3-state Potts model on the stretched triangular lattice, with J₁, J₂, J₃ and J₄

The infinite stretched triangular lattice consists of the integer points (x, y) with x + y even, with metric R² = x² + 5y². Each site has one of 3 colours s, and H = Σ J δ(sᵢ, sⱼ), counting each pair once, with couplings labelled by symmetry class.

class | R² | example | pairs per site
1 | 4 | (0,0) to (2,0) | 1
2 | 6 | (0,0) to (1,1) | 2
3 | 14 | (0,0) to (3,1) | 2
4 | 16 | (0,0) to (4,0) | 1

Bound the ground-state energy per site, E₀, for (J₁, J₂, J₃, J₄) = (12, 10, 7, 2), (12, 13, 5, 12), (10, −3, −4, −1) and (−4, 1, 3, 4).

With spatial averages P = ⟨δ(sᵢ, sⱼ)⟩, the energy per site is E = J₁P₁ + 2J₂P₂ + 2J₃P₃ + J₄P₄. An inequality that holds in every state of a small cluster can be averaged over all the cluster's symmetry images. That makes it a linear constraint on these moments in any configuration, periodic or not. Below, a, b, c, … are the values on a cluster's sites, in order, and brackets give the classes of their pairs. Each step adds a constraint that the last optimum violates, and minimizes E again. The steps were picked from a wider search, with the final certificate known.

For (12, 10, 7, 2), E = 12P₁ + 20P₂ + 14P₃ + 2P₄. Term by term, E ≥ 0 at the moments (P₁, P₂, P₃, P₄) = (0, 0, 0, 0).
On the parallelogram a (0,0), b (2,0), c (−1,1), d (1,1) [ab, cd in class 1; ac, ad, bd in 2; bc in 3], unit weights give ⟨Σ N²⟩ = 4 + 4P₁ + 6P₂ + 2P₃ ≥ 4+1+1, or L₁ = −1 + 2P₁ + 3P₂ + P₃ ≥ 0. Here N is the total weight of the sites of one colour, and 3 integers with a given sum have the least Σ N² when as equal as possible. It was −1 at the last optimum; now linear programming gives E ≥ 6 at (1/2, 0, 0, 0).
On the 4-site cluster a (0,0), b (2,0), c (−1,1), d (3,1) [ab in 1; ac, bd in 2; ad, bc in 3; cd in 4], unit weights give ⟨Σ N²⟩ = 4 + 2P₁ + 4P₂ + 4P₃ + 2P₄ ≥ 4+1+1, or L₂ = −1 + P₁ + 2P₂ + 2P₃ + P₄ ≥ 0. It was −1/2; now E ≥ 7 at (1/2, 0, 0, 1/2).
On a (−2,0), b (0,0), c (2,0), d (−1,1), e (1,1), with [ab] for δ(a, b), add these lines, whose means follow the arrows:
  2[de] + [ab] + [bc] → 4P₁
  2([ad] + [bd] + [be] + [ce]) → 8P₂
  2([ae] + [cd]) → 4P₃
  [ac] → P₄
Over 3⁵ states the least sum is 3, so L₃ = −3 + 4P₁ + 8P₂ + 4P₃ + P₄ ≥ 0. It was −1/2; now E ≥ 22/3 at (0, 1/3, 0, 1/3).
On a (−2,0), b (0,0), c (2,0), d (−1,1), e (1,1) [ab, bc, de in 1; ad, bd, be, ce in 2; ae, cd in 3; ac in 4], unit weights give ⟨Σ N²⟩ = 5 + 6P₁ + 8P₂ + 4P₃ + 2P₄ ≥ 4+4+1, or L₄ = −2 + 3P₁ + 4P₂ + 2P₃ + P₄ ≥ 0. It was −1/3; now E ≥ 38/5 at (1/5, 1/5, 0, 3/5).
The certificate is E − 38/5 = (12/5)L₁ + (6/5)L₃ + (4/5)L₄ + (26/5)P₃, in which no term is negative. From above, a search of periodic cells suggests colour 1 where x ≡ 0, 2, 6 mod 10; colour 2 for 1, 5, 7; otherwise colour 3 (10-site cell). Per cell 2 of 10, 4 of 20, 0 of 20 and 6 of 10 pairs are alike, which matches the optimum, so E₀ = 38/5.
Relative to the ordering energy (a uniformly random configuration’s energy minus this one’s), 16 − 38/5 = 42/5, the gap went 90%, 19%, 7.1%, 3.2%, 0, and dropping one constraint reopens it to 7.1% (L₁), 7.1% (L₃) or 3.2% (L₄). For general couplings the multipliers are (4J₁ − 2J₂ − 8J₄)/5 on L₁, (4J₂ + J₄ − 3J₁)/5 on L₃, (3J₁ − 4J₂ + 4J₄)/5 on L₄ and (2J₁ − 6J₂ + 10J₃ − 4J₄)/5 on P₃. Varying J₃ alone, the proof holds for J₃ ≥ 22/5.

For (12, 13, 5, 12), E = 12P₁ + 26P₂ + 10P₃ + 12P₄. With L₁ to L₄, E ≥ 17/2 at (1/2, 0, 1/4, 0).
The certificate is E − 17/2 = (3/2)L₂ + (7/2)L₄ + 9P₂ + 7P₄. Take colour 1 where 5x − y ≡ 0, 2 mod 12; colour 2 for 4, 6; otherwise colour 3 (6-site cell). Per cell 3 of 6, 0 of 12, 3 of 12 and 0 of 6 pairs are alike, which matches the optimum, so E₀ = 17/2.
Relative to the ordering energy, 20 − 17/2 = 23/2, dropping one constraint reopens the gap to 4.3% (L₄). Dropping just L₂ costs nothing. As P₃ = 1/4 + (3/4)L₂ − (1/4)L₄ − (1/2)P₂ − (1/2)P₄, any configuration within ε of E₀ has 1/4 − (1/14)ε ≤ P₃ ≤ 1/4 + (1/2)ε.

For (10, −3, −4, −1), E = 10P₁ − 6P₂ − 8P₃ − P₄. With L₁ to L₄, E ≥ −15 at (0, 1, 1, 1).
On (−2,0), (0,0), (1,1) [ab in 1; bc in 2; ac in 3], weights 1, 1, −1 give ⟨Σ N²⟩ = 3 + 2P₁ − 2P₂ − 2P₃ ≥ 1, or L₅ = 1 + P₁ − P₂ − P₃ ≥ 0. It was −1; now E ≥ −9 at (0, 0, 1, 1).
On (0,0), (4,0), (1,1) [ac in 2; bc in 3; ab in 4], weights 1, −1, 1 give ⟨Σ N²⟩ = 3 + 2P₂ − 2P₃ − 2P₄ ≥ 1, or L₆ = 1 + P₂ − P₃ − P₄ ≥ 0. It was −1; now E ≥ −8 at (0, 1/2, 1/2, 1).
The certificate is E + 8 = 7L₅ + L₆ + 3P₁. Take colour 1 where x ≡ 0 mod 3; colour 2 for 2; otherwise colour 3 (3-site cell). Per cell 0 of 3, 0 of 6, 6 of 6 and 0 of 3 pairs are alike, and the moments are (0, 0, 1, 0), so E₀ = −8.
Relative to the ordering energy, −5/3 + 8 = 19/3, the gap went 111%, 16%, 0, and dropping one constraint reopens it to 111% (L₅) or 16% (L₆). The simpler choice of colour 1 everywhere has moments (1, 1, 1, 1), so the certificate's nonzero term is P₁ = 1, and it lies 3·1 = 3 above the lower bound.

For (−4, 1, 3, 4), E = −4P₁ + 2P₂ + 6P₃ + 4P₄. With L₁ to L₆, E ≥ −4 at (1, 0, 0, 0).
On (−2,0), (0,0), (2,0) [ab, bc in 1; ac in 4], weights 1, −1, 1 give ⟨Σ N²⟩ = 3 − 4P₁ + 2P₄ ≥ 1, or L₇ = 1 − 2P₁ + P₄ ≥ 0. It was −1; now E ≥ −3/2 at (1/2, 1/4, 0, 0).
On a (−2,0), b (0,0), c (2,0), d (−1,1), e (1,1), f (3,1), add:
  −3([bc] + [de]) − 4([ab] + [ef]) → −14P₁
  [ad] + [bd] + [ce] + [cf] − 4[be] → 0, in class 2
  3([ae] + [bf]) + 2[cd] → 8P₃
  5([ac] + [df]) → 10P₄
Over 3⁶ states the least sum is −6, so L₈ = 3 − 7P₁ + 4P₃ + 5P₄ ≥ 0. It was −1/2; now E ≥ −4/3 at (2/3, 0, 0, 1/3).
The certificate is E + 4/3 = L₂ + (4/3)L₇ + (1/3)L₈ + (8/3)P₃. Take colour 1 where x ≡ 0, 2, 4 mod 9; colour 2 for 3, 5, 7; otherwise colour 3 (9-site cell). Per cell 6 of 9, 0 of 18, 0 of 18 and 3 of 9 pairs are alike, which matches the optimum, so E₀ = −4/3.
Relative to the ordering energy, 8/3 + 4/3 = 4, the gap went 67%, 4.2%, 0, and dropping one constraint reopens it to 1.2% (L₂) or 4.2% (L₈). Dropping just L₇ costs nothing. For general couplings the multipliers are J₂ on L₂, (12J₂ − 5J₁ − 7J₄)/3 on L₇, (J₁ − 3J₂ + 2J₄)/3 on L₈ and (6J₂ + 6J₃ − 4J₁ − 8J₄)/3 on P₃. Varying J₂ alone, the proof holds for 2/3 ≤ J₂ ≤ 4/3.

The searches whose results were kept took 0.2 s.